Smearing bounds for a quantum plasma of three species

Point charges Z fill space on a rigid background of charge density −3/(4πr_s³), with Coulomb forces, in Hartree units. We bound the ground-state energy per particle, ε, at r_s = 0.02, 0.3, 0.8 and 4.

Species | Fixed share | Z | Mass | Statistics
A | 0.6 | 1 | 1 | Fermi, one flavour
B | 0.3 | 3 | 3 | Bose
C | 0.1 | 5 | 5 | Bose

Bounds are rounded outwards (lower ones down, upper ones up) unless marked "about", and each species' trial energy is rounded up. Gaps come from the printed numbers.

Following Lieb and Narnhofer, smear each charge over a radius R, with a share Q(y) of it within yR. By Newton's theorem that lowers the repulsion, and with the self-energies Z²α/R added the electrostatic energy is positive. Here α = (1 + ∫₀¹Q²/y² dy)/2. The background costs ZβR²/(2r_s³) more, with β = ∫₀¹y² dQ. The best R = r_s∛(Zα/β) bounds the potential energy by −cZ^(5/3)/r_s, where c = (3/2)∛(α²β).

(a) The density ∝ (1 + 4y²)(1 − y⁵)/y has Q = (63/115)y² + (126/115)y⁴ − (18/115)y⁷ − (56/115)y⁹, so Q²/y² = (3969/13225)y² + (15876/13225)y⁴ + (15876/13225)y⁶ − (2268/13225)y⁷ − (504/575)y⁹ − (14112/13225)y¹¹ + (324/13225)y¹² + (2016/13225)y¹⁴ + (3136/13225)y¹⁶. Then 2α = 1 + 1323/13225 + 15876/66125 + 2268/13225 − 567/26450 − 252/2875 − 1176/13225 + 324/171925 + 672/66125 + 3136/224825 = 39153009/29227250, and β = 63/230 + 84/115 − 14/115 − 504/1265 = 245/506. So ∛(α/β) = 1.114 and c ≤ 0.9017.

(b) The density ∝ y³(1 − y³) has Q = 3y⁶ − 2y⁹, so Q²/y² = 9y¹⁰ − 12y¹³ + 4y¹⁶. Then 2α = 1 + 9/11 − 6/7 + 4/17 = 1566/1309, and β = 9/4 − 18/11 = 27/44. So ∛(α/β) = 0.9915 and c ≤ 0.9050.

(c) The density ∝ (1 + 5y³)(1 − y³) has Q = (3/4)y³ + (3/2)y⁶ − (5/4)y⁹, so Q²/y² = (9/16)y⁴ + (9/4)y⁷ + (3/8)y¹⁰ − (15/4)y¹³ + (25/16)y¹⁶. Then 2α = 1 + 9/80 + 9/32 + 3/88 − 15/56 + 25/272 = 262197/209440, and β = 9/20 + 9/8 − 45/44 = 243/440. So ∛(α/β) = 1.043 and c ≤ 0.9006.

The uniform ball has α = β = 3/5 and c = 9/10, the best of these. Here ⟨Z^(5/3)⟩ = 0.6 + 0.3 × 6.2403 + 0.1 × 14.620 = 3.9341, which one radius for all would raise to ∛(⟨Z²⟩²⟨Z⟩) = ∛(5.8² × 2) = 4.0672. Ideal Fermi seas bound the kinetic energy by (0.6 × 0.78604)/r_s² = 0.47162/r_s². From above, fermions take the best of a Fermi sea and a polarized determinant of Gaussians on a bcc lattice while bosons take a Bogoliubov state or a bcc crystal of Gaussians. The species are either mixed but independent, or apart in neutral domains, and the table has each one's energy per particle.

r_s | 0.02 | 0.3 | 0.8 | 4
ε ≥, uniform balls of one radius | 996.0 | −6.97 | −3.839 | −0.8857
ε ≥, (a) | 1001.6 | −6.59 | −3.698 | −0.8574
ε ≥, (b) | 1001.0 | −6.63 | −3.714 | −0.8607
ε ≥, (c) | 1001.8 | −6.57 | −3.692 | −0.8563
ε ≥, uniform balls with R ∝ ∛Z | 1002.0 | −6.57 | −3.689 | −0.8557
A mixed | 1945.8 (sea) | 7.45 (sea) | 0.746 (sea) | −0.0474 (sea)
B mixed | −70.4 (Bogoliubov) | −8.17 (crystal) | −3.948 (crystal) | −0.9452 (crystal)
C mixed | −156.0 (Bogoliubov) | −22.93 (crystal) | −9.265 (crystal) | −1.9690 (crystal)
ε ≤, mixed | 1130.8 | −0.27 | −1.663 | −0.5089
A apart | 4356.2 (sea) | 17.57 (sea) | 2.020 (sea) | −0.0346 (sea)
B apart | −89.0 (Bogoliubov) | −9.56 (crystal) | −4.891 (crystal) | −1.2095 (crystal)
C apart | −242.4 (Bogoliubov) | −34.53 (crystal) | −14.274 (crystal) | −3.0866 (crystal)
ε ≤, apart | 2562.8 | 4.23 | −1.682 | −0.6922
best gap/(0.9⟨Z^(5/3)⟩/r_s) | 73% | 53% | 45% | 18%

With each species in its own neutral domain, the kinetic bound becomes about 1.0524/r_s², so ε ≥ 2453.9 and −0.11 at r_s = 0.02 and 0.3. That exceeds the upper bound, so there they don't separate in that way.